Local energies for the quantum Blume–Capel model on a square

The bonds ⟨ij⟩ are 1–2, 1–4, 2–3, 3–4. For spins 1, H = Σ J SᵢᶻSⱼᶻ + Σ D (Sᵢᶻ)² − Σ h Sᵢˣ. Enclose the lowest eigenvalue E₀ for
  (a) J = −2; D = 2; h = 1
  (b) J = −1; D = 3; h = 4

Bounds are rounded outwards (lower ones down, upper ones up). Percentages come from the rounded numbers as printed.

(a) To avoid roots, write each coefficient as ψ times √2 for every site with Sᶻ = 0. No off-diagonal element is positive, so by Perron–Frobenius some ground state is nonnegative and has every symmetry. Up to the site permutations (1 2 3 4) and (1 3), and flipping all spins, the amplitudes (with their weights) are ψ₁ on ↑↑↑↑ (2), ψ₂ on ↑↑↑0 (16), ψ₃ on ↑↑↑↓ (8), ψ₄ on ↑↑00 (32), ψ₅ on ↑↑0↓ (32), ψ₆ on ↑↑↓↓ (4), ψ₇ on ↑0↑0 (16), ψ₈ on ↑0↑↓ (16), ψ₉ on ↑000 (64), ψ₁₀ on ↑00↓ (32), ψ₁₁ on ↑0↓0 (16), ψ₁₂ on ↑↓↑↓ (2), ψ₁₃ on 0000 (16). The weight w counts the configurations that share an amplitude, times 2 for each site with Sᶻ = 0. H is symmetric for the squared norm Σ wψ², and ⟨H⟩ = Σ wψ(Hψ)/Σ wψ². On the amplitudes, H acts as
  (Hψ)₁ = −4ψ₂
  (Hψ)₂ = −(1/2)ψ₁ + 2ψ₂ − (1/2)ψ₃ − 2ψ₄ − ψ₇
  (Hψ)₃ = −ψ₂ + 8ψ₃ − 2ψ₅ − ψ₈
  (Hψ)₄ = −ψ₂ + 2ψ₄ − ψ₅ − 2ψ₉
  (Hψ)₅ = −(1/2)ψ₃ − ψ₄ + 6ψ₅ − (1/2)ψ₆ − ψ₁₀ − ψ₁₁
  (Hψ)₆ = −4ψ₅ + 8ψ₆
  (Hψ)₇ = −ψ₂ + 4ψ₇ − ψ₈ − 2ψ₉
  (Hψ)₈ = −(1/2)ψ₃ − ψ₇ + 10ψ₈ − 2ψ₁₀ − (1/2)ψ₁₂
  (Hψ)₉ = −ψ₄ − (1/2)ψ₇ + 2ψ₉ − ψ₁₀ − (1/2)ψ₁₁ − ψ₁₃
  (Hψ)₁₀ = −ψ₅ − ψ₈ − 2ψ₉ + 6ψ₁₀
  (Hψ)₁₁ = −2ψ₅ − 2ψ₉ + 4ψ₁₁
  (Hψ)₁₂ = −4ψ₈ + 16ψ₁₂
  (Hψ)₁₃ = −4ψ₉
The row sums are −4, −2, 4, −2, 2, 4, 0, 6, −2, 2, 0, 12, −4, so E₀ ≥ −4 (Gershgorin).

For any positive ψ, the lowest level is a weighted average of the entry-by-entry ratios Hψ/ψ, as the overlap of ψ with that nonnegative ground state shows. So the least ratio is a lower bound (Barta), while ⟨H⟩ is an upper bound. ψ = (6, 3, 1, 3, 1, 1, 2, 1, 3, 1, 2, 1, 6) gives Hψ = (−12, −11/2, 2, −4, −1, 4, −2, 5, −6, −2, 0, 12, −12), with ratios of about −2, −1.83, 2, −1.33, −1, 4, −1, 5, −2, −2, 0, 12, −2. The least gives E₀ ≥ −2, and ⟨H⟩ = (−144 − 264 + 16 − 384 − 32 + 16 − 64 + 80 − 1152 − 64 + 24 − 1152)/(72 + 144 + 8 + 288 + 32 + 4 + 64 + 16 + 576 + 32 + 64 + 2 + 576) = −520/313 ≤ −1.6613.

ψ = (17, 8, 2, 8, 3, 2, 5, 2, 9, 3, 5, 1, 19) gives Hψ = (−32, −29/2, 0, −13, 0, 4, −8, 15/2, −17, −5, −4, 8, −36), with ratios of about −1.88, −1.81, 0, −1.625, 0, 2, −1.6, 3.75, −1.89, −1.67, −0.8, 8, −1.89. The least gives E₀ ≥ −36/19 ≥ −1.8948, and ⟨H⟩ = (−1088 − 1856 − 3328 + 32 − 640 + 240 − 9792 − 480 − 320 + 16 − 10944)/(578 + 1024 + 32 + 2048 + 288 + 16 + 400 + 64 + 5184 + 288 + 400 + 2 + 5776) = −1408/805 ≤ −1.7490.

Hence −1.8948 ≤ E₀ ≤ −1.7490, a gap of 8.3% of the trial energy's depth below the best unsymmetrized configuration (at 0). Numerically (uncertified) E₀ ≈ −1.7889, so the lower bound has 73% of the slack.

(b) Now
  (Hψ)₁ = 8ψ₁ − 16ψ₂
  (Hψ)₂ = −2ψ₁ + 7ψ₂ − 2ψ₃ − 8ψ₄ − 4ψ₇
  (Hψ)₃ = −4ψ₂ + 12ψ₃ − 8ψ₅ − 4ψ₈
  (Hψ)₄ = −4ψ₂ + 5ψ₄ − 4ψ₅ − 8ψ₉
  (Hψ)₅ = −2ψ₃ − 4ψ₄ + 9ψ₅ − 2ψ₆ − 4ψ₁₀ − 4ψ₁₁
  (Hψ)₆ = −16ψ₅ + 12ψ₆
  (Hψ)₇ = −4ψ₂ + 6ψ₇ − 4ψ₈ − 8ψ₉
  (Hψ)₈ = −2ψ₃ − 4ψ₇ + 11ψ₈ − 8ψ₁₀ − 2ψ₁₂
  (Hψ)₉ = −4ψ₄ − 2ψ₇ + 3ψ₉ − 4ψ₁₀ − 2ψ₁₁ − 4ψ₁₃
  (Hψ)₁₀ = −4ψ₅ − 4ψ₈ − 8ψ₉ + 7ψ₁₀
  (Hψ)₁₁ = −8ψ₅ − 8ψ₉ + 6ψ₁₁
  (Hψ)₁₂ = −16ψ₈ + 16ψ₁₂
  (Hψ)₁₃ = −16ψ₉
The row sums are −8, −9, −4, −11, −7, −4, −10, −5, −13, −9, −10, 0, −16, so E₀ ≥ −16.

ψ = (3, 3, 2, 4, 3, 2, 3, 2, 4, 3, 3, 2, 5) gives Hψ = (−24, −33, −20, −36, −21, −24, −34, −22, −48, −31, −38, 0, −64), with ratios of about −8, −11, −10, −9, −7, −12, −11.33, −11, −12, −10.33, −12.67, 0, −12.8. The least gives E₀ ≥ −64/5 = −12.8, and ⟨H⟩ = (−144 − 1584 − 320 − 4608 − 2016 − 192 − 1632 − 704 − 12288 − 2976 − 1824 − 5120)/(18 + 144 + 32 + 512 + 288 + 16 + 144 + 64 + 1024 + 288 + 144 + 8 + 400) ≤ −10.8397.

ψ = (8, 9, 5, 11, 7, 5, 10, 6, 14, 9, 10, 4, 20) gives Hψ = (−80, −91, −56, −121, −77, −52, −112, −64, −158, −101, −108, −32, −224), with ratios of about −10, −10.11, −11.2, −11, −11, −10.4, −11.2, −10.67, −11.29, −11.22, −10.8, −8, −11.2. The least gives E₀ ≥ −79/7 ≥ −11.2858, and ⟨H⟩ = (−1280 − 13104 − 2240 − 42592 − 17248 − 1040 − 17920 − 6144 − 141568 − 29088 − 17280 − 256 − 71680)/(128 + 1296 + 200 + 3872 + 1568 + 100 + 1600 + 576 + 12544 + 2592 + 1600 + 32 + 6400) ≤ −11.1184.

Hence −11.2858 ≤ E₀ ≤ −11.1184, a gap of 1.5% of the trial energy's depth below the best unsymmetrized configuration (at 0). Numerically E₀ ≈ −11.1252, so the lower bound has 96% of the slack.